Seven protons and seven neutrons in the 0g9/2 shell with an attraction in J = 9 pairs alone: bounds on the lowest T = 0 level

Seven protons and seven neutrons occupy one j = 9/2 orbit, a finite basis of 20 states. In MeV,
H = −n₉,
where n_J counts the pairs of angular momentum J = 0, …, 9 (isospin 1 for even J, 0 for odd). The lowest level thus has as many J = 9 pairs as its quantum numbers permit. Bound E, the lowest of the 294 levels with isospin T = 0 and any total spin I.

Bounds are rounded outwards (lower ones down, upper ones up), and the certificate's collected terms down. Gaps and percentages come from the printed numbers.

⟨H⟩ depends only on the mean n_J ≥ 0, so minimizing it under any conditions that every state obeys bounds E from below. There are 14·13/2 = 91 pairs, so E ≥ 91·(−1) = −91. Written as a sum over pairs, T² fixes Y = n₀ + n₂ + n₄ + n₆ + n₈ at T(T + 1)/2 + 3·14·12/8 = 63. These sum rules give −28.00, at n₀ = 63 and n₉ = 28.

The square of the rank-k multipole operator (k = 1, …, 9) can't be negative. Recoupled into pairs, it is G_k = 14 + 2 Σ R_k(J) n_J ≥ 0, with R_k(J) = −10(−1)^J{9/2 9/2 J; 9/2 9/2 k} (a 6j symbol). The isovector one (k ≥ 1) is G′_k = 42 + 2 (Σ_(J even) − 3 Σ_(J odd)) R_k(J) n_J ≥ 0. The six holes form pairs too. In a channel of w = 2J + 1 (singlet) or 3(2J + 1) (triplet) states, reordering the operators counts h_J = n_J + w(1 − 2·14/20) ≥ 0 of them, so n₀ ≥ 6/5, n₁ ≥ 6/5, n₂ ≥ 6, n₃ ≥ 14/5, n₄ ≥ 54/5, n₅ ≥ 22/5, n₆ ≥ 78/5, n₇ ≥ 6, n₈ ≥ 102/5 and n₉ ≥ 38/5. The SO(5) quasi-spin Casimir gives n₀ = [(14 − v)(12 − v)/4 + t(t + 1)]/10 at seniority v and reduced isospin t. State counting allows (v, t) = (2, 0), (4, 1) and (6, 0), with n₀ = 3, 11/5 and 6/5, so n₀ ≤ 3.

Of these 29 inequalities the minimum violates 19. Each step imposes the violated one that raises the bound most. Only the closest runners-up are named, and bounds come from the unrounded minima.
1. Imposing n₇ ≥ 6 gives E ≥ −22.00, at n₀ = 63, n₇ = 6 and n₉ = 22. In its place, n₅ ≥ 22/5 would give −23.60, G′₁ (which was −221) would give −24.43 and n₃ ≥ 14/5 would give −25.20.
2. Imposing n₅ ≥ 22/5 gives E ≥ −17.60, at n₀ = 63, n₅ = 22/5, n₇ = 6 and n₉ = 88/5. In its place, n₃ ≥ 14/5 would give −19.20, G′₁ (which was −197) would give −20.74 and n₁ ≥ 6/5 would give −20.80.
3. Imposing n₃ ≥ 14/5 gives E ≥ −14.80, at n₀ = 63, n₃ = 14/5, n₅ = 22/5, n₇ = 6 and n₉ = 74/5. In its place, n₁ ≥ 6/5 would give −16.40.
4. Imposing n₁ ≥ 6/5 gives E ≥ −13.60, at n₀ = 63, n₁ = 6/5, n₃ = 14/5, n₅ = 22/5, n₇ = 6 and n₉ = 68/5. In its place, n₂ ≥ 6 would give no gain.
5. Imposing n₂ ≥ 6 gains nothing, but moves the minimum to n₀ = 57, n₁ = 6/5, n₂ = 6, n₃ = 14/5, n₅ = 22/5, n₇ = 6 and n₉ = 68/5.
6. Imposing n₄ ≥ 54/5 gains nothing, but moves the minimum to n₀ = 231/5, n₁ = 6/5, n₂ = 6, n₃ = 14/5, n₄ = 54/5, n₅ = 22/5, n₇ = 6 and n₉ = 68/5.
7. Imposing n₆ ≥ 78/5 gains nothing, but moves the minimum to n₀ = 153/5, n₁ = 6/5, n₂ = 6, n₃ = 14/5, n₄ = 54/5, n₅ = 22/5, n₆ = 78/5, n₇ = 6 and n₉ = 68/5.
8. Imposing n₈ ≥ 102/5 gains nothing, but moves the minimum to n₀ = 51/5, n₁ = 6/5, n₂ = 6, n₃ = 14/5, n₄ = 54/5, n₅ = 22/5, n₆ = 78/5, n₇ = 6, n₈ = 102/5 and n₉ = 68/5.
9. G₁ = 14 − (198 n₀ + 190 n₁ + 174 n₂ + 150 n₃ + 118 n₄ + 78 n₅ + 30 n₆ − 26 n₇ − 90 n₈ − 162 n₉)/99 is −24/11 there. Imposing G₁ ≥ 0 gains nothing, but moves the minimum to n₀ = 6/5, n₁ = 6/5, n₂ = 15, n₃ = 14/5, n₄ = 54/5, n₅ = 22/5, n₆ = 78/5, n₇ = 6, n₈ = 102/5 and n₉ = 68/5.
10. G₆ = 14 + (858 n₀ + 130 n₁ − 416 n₂ − 160 n₃ + 328 n₄ + 104 n₅ − 365 n₆ + 247 n₇ − 75 n₈ + 9 n₉)/429 is −2.60 there. Imposing G₆ ≥ 0 gains nothing, but moves the minimum to n₀ ≈ 1.90, n₁ = 6/5, n₂ ≈ 14.00, n₃ = 14/5, n₄ ≈ 11.10, n₅ = 22/5, n₆ = 78/5, n₇ = 6, n₈ = 102/5 and n₉ = 68/5.
11. G₉ = 14 − (92378 n₀ − 75582 n₁ + 50388 n₂ − 27132 n₃ + 11628 n₄ − 3876 n₅ + 969 n₆ − 171 n₇ + 19 n₈ − n₉)/46189 is −4.20 there. Imposing G₉ ≥ 0 gains nothing, but moves the minimum to n₀ ≈ 0.109, n₁ = 6/5, n₂ ≈ 12.72, n₃ = 14/5, n₄ ≈ 14.17, n₅ = 22/5, n₆ = 78/5, n₇ = 6, n₈ = 102/5 and n₉ = 68/5.
12. Imposing n₀ ≥ 6/5 gains nothing, but moves the minimum to n₀ = 6/5, n₁ = 6/5, n₂ ≈ 11.15, n₃ = 14/5, n₄ ≈ 12.13, n₅ = 22/5, n₆ ≈ 18.13, n₇ = 6, n₈ = 102/5 and n₉ = 68/5.
13. G′₁ = 42 − (198 n₀ − 570 n₁ + 174 n₂ − 450 n₃ + 118 n₄ − 234 n₅ + 30 n₆ + 78 n₇ − 90 n₈ + 486 n₉)/99 is −23 there. Imposing G′₁ ≥ 0 gives E ≥ −13.30, at n₀ = 6/5, n₁ ≈ 1.5068, n₂ = 6, n₃ = 14/5, n₄ = 54/5, n₅ = 22/5, n₆ = 78/5, n₇ = 6, n₈ = 147/5 and n₉ ≈ 13.2932.
14. G′₂ = 42 + (66 n₀ − 174 n₁ + 43 n₂ − 69 n₃ + n₄ + 57 n₅ − 32 n₆ + 96 n₇ − 12 n₈ − 108 n₉)/33 is −5.52 there. Imposing G′₂ ≥ 0 gives E ≥ −12.91, at n₀ ≈ 1.81, n₁ = 6/5, n₂ = 6, n₃ = 14/5, n₄ = 54/5, n₅ = 163/32, n₆ = 78/5, n₇ = 6, n₈ ≈ 28.79 and n₉ = 413/32. In its place, G₄ (which was −0.0053) would give −13.30.
15. G′₃ = 42 − (6006 n₀ − 13650 n₁ + 2093 n₂ + 1665 n₃ − 2429 n₄ + 8127 n₅ − 1120 n₆ − 4704 n₇ + 2940 n₈ + 5292 n₉)/3003 is −2.66 there. Imposing G′₃ ≥ 0 gives E ≥ −12.84, at n₀ ≈ 1.396, n₁ = 6/5, n₂ = 6, n₃ = 14/5, n₄ = 54/5, n₅ ≈ 4.623, n₆ = 78/5, n₇ ≈ 6.539, n₈ ≈ 29.204 and n₉ ≈ 12.838.
16. G₃ = 14 − (6006 n₀ + 4550 n₁ + 2093 n₂ − 555 n₃ − 2429 n₄ − 2709 n₅ − 1120 n₆ + 1568 n₇ + 2940 n₈ − 1764 n₉)/3003 is −0.015 there. Imposing G₃ ≥ 0 gives E ≥ −12.84, at n₀ ≈ 1.388, n₁ = 6/5, n₂ ≈ 6.012, n₃ = 14/5, n₄ = 54/5, n₅ ≈ 4.625, n₆ = 78/5, n₇ ≈ 6.537, n₈ ≈ 29.200 and n₉ ≈ 12.838.
Now all 29 hold, and n₇ ≥ 6, n₅ ≥ 22/5, n₂ ≥ 6, n₈ ≥ 102/5, G₁, G₆, G₉ and n₀ ≥ 6/5 are no longer tight. For a certificate, subtract the conditions with rounded multipliers, collect terms, and give all 91 pairs the lowest coefficient:
H ≥ H − 0.19614 h₃ − 0.32743 h₁ − 0.028627 h₄ − 0.089184 h₆ − 0.069217 G′₁ − 0.10355 G′₂ − 0.027436 G′₃ − 0.015075 G₃ − 0.29817 (Y − 63)
≥ 12.8076 − 0.2819 n₀ − 0.2819 n₁ − 0.2819 n₂ − 0.2819 n₃ − 0.2819 n₄ − 0.2819 n₅ − 0.2819 n₆ − 0.2819 n₇ − 0.2819 n₈ − 0.2819 n₉
≥ 12.8076 − 91·0.2819 ≥ −12.85. The unrounded certificate, which isn't printed, proves the stronger −12.84.
Leaving out one group at a time, the linear program falls to −13.60 without the G′_k, to −13.08 without the hole pairs and by just 0.0002 (before rounding) without the odd-rank G_k, and can spare seniority or the even-rank G_k.

Trial states in this sector bound E from above. The best T = 0 vector in 900 determinants (70 ms), with n_J ≈ 1.20, 1.20, 6.00, 2.80, 10.80, 4.72, 17.70, 7.46, 27.30, 11.82, gives E ≤ −11.817. The best vector's excess of 1.033 MeV over −12.85 comes from the certificate's terms (multiplier times value in the unrounded state), led by 0.10355·4.45 for G′₂ (45%), 0.089184·2.10 for h₆ (18%), 0.069217·2.55 for G′₁ (17%), 0.027436·6.01 for G′₃ (16%) and 0.015075·2.03 for G₃ (3%). The other 1% is rounding.

For O of the form a†a†a† (T1) or a†a†a (T2), the three-body terms of O†O + OO† ≥ 0 cancel, which leaves 49 matrix conditions on the n_J, of size ≤ 10. Step 16 violates 13, above all T2 at rank 3/2 and isospin 1/2. That one implies 24 n₀ + 26 n₁ − 4 n₂ − 7 n₃ − 6 n₄ + 8 n₅ + 75 n₆ + 28 n₇ − 62 n₈ + 21 n₉ ≥ 0, where step 16 has −195, and this cut alone gives −12.69. With all 49, a minimum (uncertified) has n_J ≈ 1.20, 1.24, 6.00, 2.80, 10.80, 4.70, 17.62, 7.41, 27.38, 11.84.
conditions | E ≥ | gap | time
sum rules | −28.00 | 755% | <1 ms
linear program | −12.84 | 48% | 3 ms
+ T1 | −12.84 | 48% | 30 ms
+ T2 | −11.840 | 1.1% | 90 ms
Gaps to the upper bound are shares of the 2.144 MeV of binding below −9.673, the mean energy of all T = 0 states. So −11.840 ≤ E ≤ −11.817 MeV, with the lower bound from the T2 row, whose own certificate isn't printed.

With seven protons, other numbers of neutrons and the least isospin that each allows, the two lower bounds and the upper one are:
neutrons | levels | linear program | + T1, T2 | E ≤
5 | 1,204 | −10.65 | −9.44 | −9.13
6 | 805 | −11.78 | −10.74 | −10.62
7 | 294 | −12.84 | −11.84 | −11.81
8 | 210 | −13.50 | −12.79 | −12.66
9 | 70 | −13.40 | −13.40 | −13.13
The second difference E(6) + E(8) − 2E(7) is therefore between 0.09 and 0.40 MeV. So E(7) lies below the mean of its neighbours.